Weighted clusters for the spin-1/2 Heisenberg model on a partly bond-decorated martini lattice, J = (1, 1, 1)

Spins 1/2 sit on the infinite martini lattice with an extra site on each bond of one kind. Its 2D cell has seven sites (A1 to A3, B, C1 to C3), and C1(0,1) is C1 shifted by (0,1) cells. Each cell's nine bonds form three symmetry classes:
class 1, J₁ = 1: A1–A2, A1–A3, A2–A3 (original bonds, making triangles)
class 2, J₂ = 1: A1–C1, A2–C2, A3–C3 (making dimers)
class 3, J₃ = 1: B–C1(0,1), B–C2(1,0), B–C3 (making three-arm stars)
H = Σ J Sᵢ·Sⱼ counts each bond once, with ħ = 1. Bound the ground-state energy per site, e.

Bounds are rounded outwards (lower ones down, upper ones up). Unless stated otherwise, gaps and percentages come from the printed numbers.

Let c₁, c₂, c₃ be the means of ⟨S·S⟩ over each class. Then e = (3/7)c₁ + (3/7)c₂ + (3/7)c₃. Adding angular momenta shows c₂ + c₃ ≥ −1 on a two-arm star (C1, A1, B(0,−1)) and 3c₁ ≥ −3/4 on a triangle (A1, A2, A3). Multiplying by 3/7 and 1/7 and summing gives e ≥ −0.5358.

Any state bounds e from above. These repeat a unit along the given cell vectors, perhaps with commuting or disjoint gates on top, so that interval arithmetic can evaluate them on the infinite lattice.
optimized unit | repeated by | e ≤
21 unentangled spins | (1,1) (1,−2) | −0.2678
21 spins with 27 commuting gates exp(−iθSᶻSᶻ), one a bond, in local axes | (1,1) (1,−2) | −0.4161
one 16-site and one 12-site cluster | (2,0) (0,2) | −0.4200
one 16-site and one 12-site cluster joined by four 4-site and one 3-site gate | (2,−2) (1,1) | −0.4465

For Anderson's cluster bound, spread one cell's total couplings, 3 for c₁, 3 for c₂ and 3 for c₃, over the matching terms in a cluster, to make an operator W. Averaged over its symmetry copies, ⟨W⟩ = 7e in the ground state, so e ≥ λ/7 for its lowest eigenvalue λ. The weights can be tuned, and other terms added with weights that cancel over equivalent places, since neither changes that average. These are six of 42 clusters tried with tuned weights, each the best trade-off of bound and simplicity in its size range, except III, picked as a weaker contrast:
I, A1 with its three neighbours and three further sites: A1, C1, B(0,−1), A2, A3, C3(0,−1), C2(1,−1)
II, A1 with its three neighbours and five further sites: A1, C1, B(0,−1), A2, A3, C3(0,−1), C2(1,−1), A3(0,−1), A2(1,−1)
III, a class-1 triangle with its three neighbours and three further sites: A1, A2, A3, C1, C2, C3, B, B(−1,0), B(0,−1)
IV, A1 with its three neighbours and seven further sites: A1, C1, B(0,−1), A2, A3, C2, C3, C3(0,−1), C2(1,−1), A3(0,−1), A2(1,−1)
V, A1 with its three neighbours and nine further sites: A1, C1, B(0,−1), A2, A3, C2, C3, C3(0,−1), C2(1,−1), B, B(−1,0), A3(0,−1), A2(1,−1)
VI, B with its three neighbours and ten further sites: B, C1(0,1), C3, C2(1,0), A3, A2(1,0), A1, A1(1,0), A2, A3(1,0), C1, C1(1,0), C2, C3(1,0)

The table has certified lower bounds on e, with the number of free weights in brackets. The gap is from a row's best bound to the best trial state's energy, relative to that energy's magnitude, 0.4465.
cluster | sites | bonds by class | equal weights | tuned weights | added pair terms | added four-site terms | gap | seconds
I | 7 | 3+1+3 | −0.5785 | −0.4877 (2) | −0.4840 (3) | −0.4839 (4) | 8.4% | <0.1
II | 9 | 3+3+3 | −0.5110 | −0.4805 (3) | −0.4791 (8) | −0.4781 (43) | 7.1% | 0.2
III | 9 | 3+3+3 | −0.5053 | none free | none free | none free | 13% | <0.1
IV | 11 | 3+5+3 | −0.4888 | −0.4769 (4) | −0.4711 (12) | −0.4678 (62) | 4.8% | 3
V | 13 | 3+5+5 | −0.4978 | −0.4715 (5) | −0.4692 (19) | not run | 5.1% | 1
VI | 14 | 6+6+3 | −0.5109 | −0.4784 (5) | −0.4692 (20) | not run | 5.1% | 3
On IV, tuned weights close 28% of the gap from −0.4888, added pair terms 14% and added four-site terms 7.8%. The 7 sites of I beat the 9 of III by 0.0214.

Number the sites of V from 1 to 13. Each row's terms share its weight evenly.
for | terms | equal weight | mean in a ground state of that W | tuned weight
c₁ | 1–4, 1–5 | 2 | −0.052 | 2.13
c₁ | 4–5 | 1 | −0.593 | 0.87
c₂ | 1–2 | 0.6 | −0.584 | 1.3
c₂ | 4–6, 5–7 | 1.2 | −0.260 | 1.11
c₂ | 8–12, 9–13 | 1.2 | −0.622 | 0.59
c₃ | 2–3 | 0.6 | −0.342 | 1.16
c₃ | 3–8, 3–9 | 1.2 | −0.320 | 1.35
c₃ | 6–11, 7–10 | 1.2 | −0.660 | 0.49
Equal weights let c₁ be −0.593 on 4–5 but −0.052 on the equivalent 1–4. Tuning gives these two terms the weights 0.87 and 1.1, and both means become −0.198 in a mixture of the tuned W's lowest states. For total Sᶻ = 1/2, 3/2, 5/2, 7/2, 9/2, W's lowest levels are −3.3007, −3.2304, −2.9356, −2.4231, −1.7440, and no other sector goes below the least of them. With these rounded weights, interval Cholesky factorization proves W ≥ −3.3007, so e ≥ −0.4716. The table's −0.4715 comes from a separate certificate, with the weights tuned to seven decimals.

That optimum still tells apart operators that the lattice makes equivalent. Added terms equalize the sets (a), (b) and (c) in turn, each the best of up to four tried, using five of the 14 further free weights.
set | added terms | mean just before its turn | weight
(a) | S·S on 1–12, 1–13 | 0.121 | −0.15
(a) | S·S on 12–13 | 0.182 | 0.15
(b) | S·S on 1–8, 1–9 | −0.163 | −0.27
(b) | S·S on 2–12, 2–13 | −0.145 | 0.34
(b) | S·S on 8–13, 9–12 | −0.151 | −0.07
(c) | S·S on 1–10, 1–11 | −0.081 | 0.07
(c) | S·S on 3–4, 3–5 | −0.085 | −0.13
(c) | S·S on 4–10, 5–11 | −0.069 | 0.06
The eight earlier weights are now 2.18, 0.82, 1.71, 0.97, 0.32, 1.4, 1.2, 0.4. With this rounding, W ≥ −3.2883, so e ≥ −0.4698, a gain of 0.0018. With unrounded weights, the three steps bring 77%, 18% and 5% of the gain. The table's −0.4692 comes from a separate certificate, with all 19 free weights tuned to seven decimals.

The best lower bound is the table's entry for IV with added four-site terms, whose certificate isn't printed. So −0.4678 ≤ e ≤ −0.4465, which is 0.1787 to 0.2000 below the unentangled state's −0.2678. Diagonalizing 14 sites with periods (1,0) (1,−2) gives an uncertified −0.4606.
uncertified mean | optimum of cluster IV | best trial state | difference × coefficient in e
c₁ | −0.1966 | −0.1762 | 0.0087
c₂ | −0.5318 | −0.5296 | 0.0009
c₃ | −0.3630 | −0.3361 | 0.0115
The last column adds up to 0.0211, which differs from cluster IV's gap of 0.0213 owing to rounding.

Retuning cluster V, without added terms, at other values of J₃ gives these bounds, beside its uncertified means:
J₃ | e ≥ | c₁ | c₂ | c₃
0.25 | −0.3663 | −0.16 | −0.65 | −0.18
0.5 | −0.3952 | −0.18 | −0.58 | −0.33
0.75 | −0.4322 | −0.19 | −0.55 | −0.36
1.25 | −0.5120 | −0.20 | −0.51 | −0.38
1.5 | −0.5532 | −0.21 | −0.50 | −0.39
2 | −0.6370 | −0.21 | −0.48 | −0.39
Used as a trial state at another J₃, the original ground state has energy e + ((3/7)c₃)(J₃ − 1), which can't be below that row's bound. Since e ≤ −0.4465, J₃ = 2 gives c₃ ≥ (−0.6370 + 0.4465)/(3/7) ≥ −0.445 and J₃ = 0.25 gives c₃ ≤ (−0.3663 + 0.4465)/(−9/28) ≤ −0.249.